Spin-3/2 Ising model on the triangular bilayer, with J₁, J₁′, J₂, h and D

The infinite triangular bilayer consists of the integer points (x, y, z) with z = 0 or 1, with metric R² = x² + xy + y² + z². Each site has a doubled spin S = ±1 or ±3, and H = Σ J SᵢSⱼ + Σ D Sᵢ² − Σ h Sᵢ, counting each pair once, with couplings labelled by symmetry class.

class | R² | example | pairs per site
1 | 1 | (0,0,0) to (1,0,0), Δz = 0 | 3
1′ | 1 | (0,0,0) to (0,0,1), Δz = ±1 | 1/2
2 | 2 | (0,0,0) to (1,0,1) | 3

Bound the ground-state energy per site, E₀, for (J₁, J₁′, J₂, h, D) = (8, 6, −3, 158, 15), (3, 3, 1, 10, 5), (20, 20, 5, 409, −2) and (10, 3, 5, 266, −2).

With spatial averages M = ⟨S⟩, Q = ⟨S²⟩ and C = ⟨SᵢSⱼ⟩, the energy per site is E = 3J₁C₁ + (1/2)J₁′C₁′ + 3J₂C₂ − hM + DQ. An inequality that holds in every state of a small cluster can be averaged over all the cluster's symmetry images. That makes it a linear constraint on these moments in any configuration, periodic or not. Below, a, b, c, … are the values on a cluster's sites, in order, and brackets give the classes of their pairs. Each step adds a constraint that the last optimum violates, and minimizes E again. The steps were picked from a wider search, with the final certificate known.

For (8, 6, −3, 158, 15), E = −158M + 15Q + 24C₁ + 3C₁′ − 9C₂. Term by term, E ≥ −783 at the moments (M, Q, C₁, C₁′, C₂) = (3, 1, −9, −9, 9).
On the site a (0,0,0), ⟨(a−2)²⟩ = 4 − 4M + Q ≥ 1, as the sum is odd, so L₁ = 3 − 4M + Q ≥ 0. It was −8 at the last optimum; now linear programming gives E ≥ −663 at (3, 9, −9, −9, 9).
On (0,0,0), (0,0,1) [in class 1′], (a+b−5)² ≥ 1 gives L₂ = 12 − 10M + Q + C₁′ ≥ 0. It was −18; now E ≥ −609 at (3, 9, −9, 9, 9).
On (0,0,0), (1,0,0) [in class 1], −3a − 3b + ab ≥ −9 in all 4² states, so L₃ = 9 − 6M + C₁ ≥ 0. It was −18; now E ≥ −1573/5 at (2/5, 1, −33/5, −9, 9).
On the triangle a (0,0,0), b (0,1,0), c (1,0,1) [ab in class 1; ac, bc in 2], (a+b−c−2)² ≥ 1 gives L₄ = 3 − 4M + 3Q + 2C₁ − 4C₂ ≥ 0. It was −224/5; now E ≥ −215 at (1, 1, −3, −3, −1).
On (0,0,0), (1,0,0), (0,1,0) [all pairs in class 1], (a+b+c−6)² ≥ 1 gives L₅ = 35 − 36M + 3Q + 6C₁ ≥ 0. It was −16; now E ≥ −569/3 at (7/3, 19/3, 5, 5, 17/3).
The certificate is E + 569/3 = (1/2)L₁ + 3L₂ + 10L₃ + (9/4)L₄ + (19/12)L₅, in which no term is negative. From above, a search of periodic cells suggests S = +1 where x − y + z ≡ 0 mod 3; otherwise S = +3 (6-site cell). Per cell SᵢSⱼ sums to 90 over 18, 15 over 3 and 102 over 18 pairs, which matches the optimum, so E₀ = −569/3.
Relative to the ordering energy (a uniformly random configuration’s energy minus this one’s), 75 + 569/3 = 794/3, the gap went 224%, 179%, 158%, 47%, 9.6%, 0, and dropping one constraint reopens it to 0.30% (L₁), 16% (L₂), 5.0% (L₃), 23% (L₄) or 9.6% (L₅). For general couplings the multipliers are (h − 18J₁ − 5J₁′ − 6J₂)/4 on L₁, J₁′/2 on L₂, (h − 12J₁ − 3J₁′ − 12J₂ − 4D)/2 on L₃, −3J₂/4 on L₄ and (18J₁ + 3J₁′ + 15J₂ − h + 4D)/12 on L₅. Varying J₁′ alone, the proof holds for 0 ≤ J₁′ ≤ 32/5.

For (3, 3, 1, 10, 5), E = −10M + 5Q + 9C₁ + (3/2)C₁′ + 3C₂. With L₁ to L₅, E ≥ −2017/18 at (−4/9, 1, −9, −9, −9).
On the sites of L₃, (a+b−1)² ≥ 1 gives L₆ = −2M + Q + C₁ ≥ 0. It was −64/9; now E ≥ −153/2 at (0, 9, −9, −9, −9).
On the sites of L₄, (a+b+c)² ≥ 1 gives L₇ = −1 + 3Q + 2C₁ + 4C₂ ≥ 0. It was −28; now E ≥ −111/2 at (0, 9, −9, −9, −2).
On the sites of L₅, (a+b+c−2)² ≥ 1 gives L₈ = 1 − 4M + Q + 2C₁ ≥ 0. It was −8; now E ≥ −73/2 at (−3, 5, −9, −9, 1).
On the sites of L₅, (a+b+c)² ≥ 1 gives L₉ = −1 + 3Q + 6C₁ ≥ 0. It was −40; now E ≥ −143/6 at (1/3, 9, −13/3, −9, −13/3).
On (0,0,0), (1,0,0), (0,0,1) [ab in 1; ac in 1′; bc in 2], (a+b+c)² ≥ 1 gives L₁₀ = −1 + 3Q + 2C₁ + 2C₁′ + 2C₂ ≥ 0. It was −28/3; now E ≥ −101/6 at (1/3, 9, −13/3, −13/3, −13/3).
On the tetrahedron a (0,0,0), b (1,0,0), c (0,1,0), d (0,0,1) [ab, ac, bc in 1; ad in 1′; bd, cd in 2], ⟨(2a+2b+2c+d−2)²⟩ = 4 − 28M + 13Q + 24C₁ + 4C₁′ + 8C₂ ≥ 1, so L₁₁ = 3 − 28M + 13Q + 24C₁ + 4C₁′ + 8C₂ ≥ 0. It was −136/3; now E ≥ −13/14 at (1/7, 1, −1/3, −1/3, −1/3).
On the sites of L₁₁, ⟨(a+b+c+d−1)²⟩ = 1 − 8M + 4Q + 6C₁ + 2C₁′ + 4C₂ ≥ 1, so L₁₂ = −4M + 2Q + 3C₁ + C₁′ + 2C₂ ≥ 0. It was −4/7; now E ≥ −5/6 at (1/3, 1, −1/3, −5/3, 1).
The certificate is E + 5/6 = (1/4)L₈ + (1/6)L₉ + (1/4)L₁₁ + (1/2)L₁₂. Take S = −1 where x − y ≡ 0 mod 3; otherwise S = +1 (6-site cell). Per cell SᵢSⱼ sums to −6 over 18, 3 over 3 and −6 over 18 pairs, and the moments are (1/3, 1, −1/3, 1, −1/3), so E₀ = −5/6.
Relative to the ordering energy, 25 + 5/6 = 155/6, the gap went 431%, 293%, 212%, 138%, 89%, 62%, 0.37%, 0, and dropping one constraint reopens it to 6.4% (L₉), 7.7% (L₁₁) or 0.37% (L₁₂). Dropping just L₈ costs nothing. The simpler choice of S = +1 everywhere has moments (1, 1, 1, 1, 1), so the certificate's nonzero terms are L₉ = 8, L₁₁ = 24 and L₁₂ = 4, and it lies (1/6)·8 + (1/4)·24 + (1/2)·4 = 28/3 above the lower bound.

For (20, 20, 5, 409, −2), E = −409M − 2Q + 60C₁ + 10C₁′ + 15C₂. With L₁ to L₁₂, E ≥ −2360/3 at (17/9, 9, 7/3, −19/9, −23/3).
On (0,0,0), (1,0,1) [in class 2], (a+b−3)² ≥ 1 gives L₁₃ = 4 − 6M + Q + C₂ ≥ 0. It was −6; now E ≥ −2231/3 at (14/9, 9, 1/3, −49/9, −11/3).
On the sites of L₂, −3a − 3b + ab ≥ −9 in all 4² states, so L₁₄ = 9 − 6M + C₁′ ≥ 0. It was −52/9; now E ≥ −5633/8 at (11/8, 9, −3/4, −3/4, −19/4).
On a (0,0,0), b (1,0,0), c (0,1,0), d (0,0,1), e (1,0,1), f (0,1,1), add these lines, whose means follow the arrows:
  −9(a + b + c + d + e + f) → −54M
  ab + ac + bc + de + df + ef → 6C₁
  ad + be + cf → 3C₁′
  ae + af + bd + bf + cd + ce → 6C₂
Over 4⁶ states the least sum is −63, so L₁₅ = 21 − 18M + 2C₁ + C₁′ + 2C₂ ≥ 0. It was −31/2; now E ≥ −592 at (1, 9, −3, −3, 3).
The certificate is E + 592 = (169/4)L₃ + (11/8)L₈ + (5/2)L₁₄ + (15/2)L₁₅ + (27/8)(9 − Q). Take S = −3 where x − y − z ≡ 0 mod 3; otherwise S = +3 (6-site cell). Per cell SᵢSⱼ sums to −54 over 18, −9 over 3 and 54 over 18 pairs, which matches the optimum, so E₀ = −592.
Relative to the ordering energy, −10 + 592 = 582, the gap went 33%, 26%, 19%, 0, and dropping one constraint reopens it to 9.7% (L₃), 0.42% (L₈), 1.7% (L₁₄) or 19% (L₁₅). As C₁ = −3 − (1/2)L₃ + (3/4)L₈ + (3/4)(9 − Q), any configuration within ε of E₀ has −3 − (2/169)ε ≤ C₁ ≤ −3 + (6/11)ε.

For (10, 3, 5, 266, −2), E = −266M − 2Q + 30C₁ + (3/2)C₁′ + 15C₂. With L₁ to L₁₅, E ≥ −2771/6 at (8/3, 9, 7, 7, 3).
On the sites of L₁₃, −3a − 3b + ab ≥ −9 in all 4² states, so L₁₆ = 9 − 6M + C₂ ≥ 0. It was −4; now E ≥ −821/2 at (2, 9, 3, 3, 3).
The certificate is E + 821/2 = (167/6)L₃ + (5/12)L₁₄ + (13/12)L₁₅ + (77/6)L₁₆ + 2(9 − Q). Take S = −3 at (0,0,0); otherwise S = +3, with periods (1,1,0), (−1,2,0) (6-site cell). Per cell SᵢSⱼ sums to 54 over 18, 9 over 3 and 54 over 18 pairs, which matches the optimum, so E₀ = −821/2.
Relative to the ordering energy, −10 + 821/2 = 801/2, the gap went 13%, 0, and dropping one constraint reopens it to 9.3% (L₃), 0.31% (L₁₄), 2.8% (L₁₅) or 13% (L₁₆). For general couplings the multipliers are (h − 3J₁′ − 18J₂)/6 on L₃, (3J₁′ + h − 18J₁ − 18J₂)/12 on L₁₄, (18J₁ + 3J₁′ + 18J₂ − h)/12 on L₁₅, (h − 18J₁ − 3J₁′)/6 on L₁₆ and −D on (9 − Q). Varying h alone, the proof holds for 261 ≤ h ≤ 279. Below 261 the structure is beaten by S = −3 where x − y ≡ 0 mod 3; otherwise S = +3 (6-site cell), with moments (1, 9, −3, 9, −3). Above 279 it is beaten by S = +3 everywhere, with moments (3, 9, 9, 9, 9).

The searches whose results were kept took 0.3 s.